Coupled CH₃ tops in isopropylamine

In isopropylamine (SMILES CC(C)N), with the dihedral H–C–N–(lone pair) near 180°, top 1 is a CH₃ on C and top 2 a CH₃ on C. Let φᵢ be top i's angle from the potential's minimum, right-handed about the bond that points out to it. With pᵢ = −i∂/∂φᵢ, yᵢ = 1 − cos 3φᵢ and sᵢ = sin 3φᵢ, the model on the torus is, in cm⁻¹,

H = 5.54p₁² + 5.54p₂² − 0.25p₁p₂ + 642y₁ + 642y₂ + 67y₁y₂ − 94s₁s₂.

The potential was fitted to MP2/def2-TZVP energies of relaxed structures (rms error 5 cm⁻¹), and the kinetic terms come from the moments of inertia; the rounded numbers define H. Each pᵢ is conserved modulo 3. Let E(σ₁,σ₂) be the lowest level with pᵢ ≡ σᵢ, and bound E(0,0), E(1,0), E(1,1) and E(1,−1) well enough to order them. All claims are about this model, not about experiment.

Bounds, including derived ones and the separated tops' levels, are rounded outwards (lower ones down, upper ones up), unless marked ≈. The percentage comes from the printed numbers.

First separate the tops, using −0.25p₁p₂ ≥ −0.125(p₁² + p₂²), 67y₁y₂ ≥ 0 and −94s₁s₂ ≥ −47(s₁² + s₂²). Then H ≥ h₁ + h₂, with h₁ = 5.415p₁² + 642y₁ − 47s₁² and h₂ the same for top 2. Plane waves with a bounded tail give their two lowest levels from below: h₁ has 113.87 and 337.748 for σ = 0, and 113.87 and 337.748 for σ = ±1. The sum of the two tops' lowest levels bounds a sector's lowest level. The smaller sum with one top excited, β, bounds its next level.

In every sector the separable bound is 227.74, and β = 451.618.

Against the upper bound E(0,0) ≤ 246.916477 found below, this is 19.2 too low (7.8% of E(0,0), in 300 ms), whereas the product state closest to the last Ritz vector below gives E(0,0) ≤ 247.28, 0.36 higher. Switching on one coupling at a time (uncertified), −0.25p₁p₂ moves the level by −0.015 and leaves a slack of 2.7; 67y₁y₂ moves the level by 0.65 and leaves a slack of 0.65; −94s₁s₂ moves the level by −0.53 and leaves a slack of 16.

In waves with pᵢ = σᵢ + 3kᵢ, the diagonal is the kinetic energy plus 1351, and the elements for a step in (p₁, p₂) are −354.5 for ±(3, 0), −354.5 for ±(0, 3), 40.25 for ±(3, 3) and −6.75 for ±(3, −3). Keep |kᵢ| ≤ M. The Ritz vector's mean and variance, evaluated exactly, go into Temple's inequality with β. In the table it first beats the separable bound at M = 3, where it is 249.65 − 3139.0/(451.618 − 249.65) ≈ 234.1 for E(0,0). Differences between sectors are taken before the levels' bounds are rounded.

M | E(0,0) | E(1,0) − E(0,0) | E(1,1) − E(1,−1) | time
1 | [−4354, 430] | [−6032, 4788] | [−8056, 8271] | 7 ms
2 | [150, 276] | [−129, 128] | [−137, 137] | 20 ms
3 | [234, 250] | [−17, 17] | [−20, 20] | 30 ms
4 | [245.9, 247.1] | [−1.4, 1.2] | [−1.7, 1.7] | 60 ms
5 | [246.879, 246.921] | [−0.055, 0.043] | [−0.08, 0.08] | 70 ms
6 | [246.91570, 246.91654] | [−0.0013, 0.0009] | [−0.0018, 0.0018] | 100 ms
7 | [246.916466, 246.916477] | [−1.4×10⁻⁵, 1.5×10⁻⁵] | [−2.5×10⁻⁵, 2.5×10⁻⁵] | 100 ms
8 | [246.916476, 246.916477] | [3.59×10⁻⁶, 3.83×10⁻⁶] | [−2.2×10⁻⁷, 2.2×10⁻⁷] | 200 ms
9 | [246.916476, 246.916477] | [3.7401×10⁻⁶, 3.7414×10⁻⁶] | [−1.3×10⁻⁹, 1.3×10⁻⁹] | 200 ms
10 | [246.916476, 246.916477] | [3.7409×10⁻⁶, 3.7410×10⁻⁶] | [−5.0×10⁻¹², 4.8×10⁻¹²] | 300 ms
11 | [246.916476, 246.916477] | [3.7409×10⁻⁶, 3.7410×10⁻⁶] | [−10.0×10⁻¹⁴, −7.2×10⁻¹⁴] | 400 ms
12 | [246.916476, 246.916477] | [3.7409×10⁻⁶, 3.7410×10⁻⁶] | [−8.6095×10⁻¹⁴, −8.6042×10⁻¹⁴] | 500 ms
13 | [246.916476, 246.916477] | [3.7409×10⁻⁶, 3.7410×10⁻⁶] | [−8.6069×10⁻¹⁴, −8.6068×10⁻¹⁴] | 700 ms

The sign of E(1,0) − E(0,0) is fixed at M = 8 and the sign of E(1,1) − E(1,−1) is fixed at M = 11. The last row's bounds also put E(1,1) − E(1,0) in [3.7409×10⁻⁶, 3.7410×10⁻⁶], so the order in isopropylamine is E(0,0) < E(1,0) < E(1,1) < E(1,−1). The splitting E(1,0) − E(0,0) is 112.14 to 112.16 kHz. For independent tops the splittings would add; here the mean of E(1,±1) departs from that by an amount in [1.21×10⁻¹³, 1.22×10⁻¹³]. Alone, and uncertified, −0.25p₁p₂ would make E(1,1) − E(1,−1) equal to −9.6×10⁻¹⁴, and −94s₁s₂ to 3.4×10⁻¹⁵.

Gaps and ratios use the printed bounds unless stated. Intermediate decimals and uncertified values are each rounded from full precision. The conclusions use the row M = 13.